The Neumann gap of a tetromino

· A ·
B C D

With ∂ψ/∂n = 0 on the boundary of these 4 unit squares, the continuum −∇² has λ₁ = 0. Bound λ₂. Refine the bounds with high-order elements.

Bounds are rounded outwards (lower ones down, upper ones up). Widths come from the printed bounds.

Let m be the mean of ψ on a square. Over adjacent pairs, Σ(m − m′)² ≤ ∫|∇ψ|², and the variance within the squares is at most ∫|∇ψ|²/π². Adding the variances between and within them gives 1/λ₂ ≤ 1/a + 1/π², where a is the gap of the squares' graph Laplacian.

The graph is a tree. Join every pair of squares by its path. By Cauchy–Schwarz, 4/a is at most the largest total length of the paths through one link.

link | smaller side | sizes | each side's summed distances to it | total length
AC | A | 1, 3 | 0, 2 | 3 + 2 = 5
BC | B | 1, 3 | 0, 2 | 3 + 2 = 5
CD | D | 1, 3 | 0, 2 | 3 + 2 = 5

So a ≥ 4/5 and λ₂ ≥ 0.740. The Laplacian has the diagonal (1, 1, 3, 1). With 0.999 taken off it, the pivots are 0.0010, 0.0010, −1998, 0.0015. Only C's is negative, so a > 0.999 and λ₂ ≥ 0.907. From above, try a bilinear ψ with these corner values:

  ·   1  −1   ·
−24  −8   8  24
−23 −12  12  23

Summed from A to D, ∫|∇ψ|² = (618 + 1132 + 2464 + 1132)/6 = 891, ∫ψ² = (228 + 10660 + 1216 + 10660)/36 = 1897/3 and ∫ψ = 0. Without its mean, ψ gives λ₂ ≤ 1.41. On triangles of diameter h, Crouzeix–Raviart elements with Liu's correction, and conforming linear ones, give these lower and upper bounds:

h | edges | lower | upper | width/upper | time
1 | 29 | 1.04 | 1.41 | 26% | 6 ms
1/2 | 106 | 1.14 | 1.28 | 11% | 10 ms
1/4 | 404 | 1.184 | 1.229 | 3.7% | 20 ms
1/8 | 1576 | 1.198 | 1.215 | 1.4% | 60 ms (also bounding λ₃ to λ₆)

The finest mesh also proves λ₃ ≥ ρ = 1.61. For a normalized trial state u of energy Λ < ρ and a field σ with div σ = −Λu and σ·n = 0 on the walls, let η² = ∫|σ − ∇u|². Lehmann–Goerisch gives 1/λ₂ ≤ 1/Λ + ρη²/(Λ²(ρ − Λ)).

degree | triangles | η² | lower | upper Λ | width/upper | time
2 | 16 | 0.028 | 1.11 | 1.226 | 9.5% | 9 ms
3 | 64, graded | 0.00036 | 1.2047 | 1.2062 | 0.12% | 20 ms
4 | 112, graded | 1.1×10⁻⁵ | 1.205900 | 1.205944 | 0.0036% | 30 ms